A semiclassical series with a proved remainder for a deep well on the line

(a) A particle on the line has H = −d²/dx² + V with V = g²F² and F = e^x − e^(−2x) (ħ²/2m = 1). E₀ is its lowest energy. Enclose E₀ for every g > 0.
(b) As in (a), with F = 2e^x − 1 − e^(−2x).
(c) As in (a), with F = 3e^x − 2 − e^(−2x).

Bounds are rounded outwards (lower ones down, upper ones up). Percentage gaps come from the rounded numbers as printed.

(a) Put y = e^(−x) > 0, so that y′ = −y.

If exp(−∫W) decays, E₀ lies between the extremes of the local energy U = V + W′ − W². With W = gF + W₁, U = g(F′ − 2FW₁) + A, where A = W₁′ − W₁². F grows while the corrections stay bounded, so the decay is assured.

Here F′ = 2y² + 1/y, which is 3 where F = 0. W₁ = −(2y² + 2y − 1)/(2(y² + y + 1)) makes the bracket equal to that everywhere, and A = −(4y⁴ + 8y³ − 12y² − 10y + 1)/(4(y² + y + 1)²). Now
  (y² + y + 1)²(A + 1) = 6y² + 9y/2 + 3/4 ≥ 0
  (y² + y + 1)²(1/2 − A) = 3y⁴/2 + 3y³ − 3y²/2 − 3y/2 + 3/4 = (y − 1/2)²(3y²/2 + 9y/2 + 21/8) + 3/32 ≥ 0
so 3g − 1 ≤ E₀ ≤ 3g + 1/2.

Next add W₂/g, with W₂ = (A − 1/4)/(2F) = y(5y³ + 15y² + 6y − 2)/(8(y² + y + 1)³). Then U = 3g + 1/4 + B/g − W₂²/g², where B = W₂′ − 2W₁W₂ = y(20y⁵ + 80y⁴ + 41y³ − 56y² − 26y + 4)/(8(y² + y + 1)⁴). Now
  (y² + y + 1)⁴(8B + 5/6) = 5y⁸/6 + 10y⁷/3 + 85y⁶/3 + 280y⁵/3 + 341y⁴/6 − 128y³/3 − 53y²/3 + 22y/3 + 5/6 = (5/6)y⁶(y + 2)² + (y − 2/5)²(25y⁴ + 340y³/3 + 287y²/2 + 54y + 193/75) + 94y/125 + 527/1250 ≥ 0
  (y² + y + 1)⁴(9/5 − 8B) = 9y⁸/5 + 36y⁷/5 − 2y⁶ − 256y⁵/5 − 34y⁴/5 + 424y³/5 + 44y² + 16y/5 + 9/5 = (64/45)(y + 9/8)² + y²(y − 5/3)²(9y⁴/5 + 66y³/5 + 37y² + 532y/15 + 389/45) + 2038y³/135 + 7519y²/405 ≥ 0
  (y² + y + 1)⁶(1/72 − W₂²) = y¹²/72 + y¹¹/12 + 7y¹⁰/24 + 25y⁹/36 + 55y⁸/64 − 19y⁷/32 − 479y⁶/192 − 3y⁵/4 + 13y⁴/8 + 77y³/72 + 11y²/48 + y/12 + 1/72 = (y − 1)²(y¹⁰/72 + y⁹/9 + y⁸/2 + 19y⁷/12 + 677y⁶/192 + 39y⁵/8 + 179y⁴/48 + 11y³/6 + 7y²/16 + y/9 + 1/72) + 9y⁴/8 ≥ 0
so 3g + 1/4 − 5/(48g) − 1/(72g²) ≤ E₀ ≤ 3g + 1/4 + 9/(40g).

At three couplings, the last bounds on E₀ and their gap as a share of the energy itself are
g | lower | upper | numerical (uncertified) | gap
1 | 3.13 | 3.48 | 3.29 | 11%
4 | 12.223 | 12.307 | 12.269 | 0.68%
16 | 48.2434 | 48.2641 | 48.2557 | 0.043%

(b) Here F′ = 2y² + 2/y, which is 4 where F = 0. W₁ = −(y² + y − 1)/(y² + y + 2) makes the bracket equal to that everywhere, and A = −(y⁴ + 2y³ − 7y² − 5y + 1)/(y² + y + 2)². Now
  (y² + y + 2)²(A + 1) = 12y² + 9y + 3 ≥ 0
  (y² + y + 2)²(5/8 − A) = 13y⁴/8 + 13y³/4 − 31y²/8 − 5y/2 + 7/2 = (y − 1)²(13y²/8 + 9y/2 + 7/2) + 2y³ ≥ 0
so 4g − 1 ≤ E₀ ≤ 4g + 5/8.

At three couplings, the last bounds on E₀ and their gap as a share of the energy itself are
g | lower | upper | numerical (uncertified) | gap
1 | 3.00 | 4.63 | 4.45 | 37%
4 | 15.00 | 16.63 | 16.49 | 9.9%
16 | 63.00 | 64.63 | 64.50 | 2.5%

(c) Here F′ = 2y² + 3/y, which is 5 where F = 0. W₁ = −(2y² + 2y − 3)/(2(y² + y + 3)) makes the bracket equal to that everywhere, and A = −(4y⁴ + 8y³ − 44y² − 30y + 9)/(4(y² + y + 3)²). Now
  (y² + y + 3)²(A + 1) = 18y² + 27y/2 + 27/4 ≥ 0
  (y² + y + 3)²(3/5 − A) = 8y⁴/5 + 16y³/5 − 34y²/5 − 39y/10 + 153/20 = (y − 1)²(8y²/5 + 32y/5 + 571/140) + (9/28)(y − 10/3)² ≥ 0
so 5g − 1 ≤ E₀ ≤ 5g + 3/5.

At three couplings, the last bounds on E₀ and their gap as a share of the energy itself are
g | lower | upper | numerical (uncertified) | gap
1/2 | 1.50 | 3.10 | 2.95 | 54%
2 | 9.00 | 10.60 | 10.50 | 15%
8 | 39.00 | 40.60 | 40.52 | 3.9%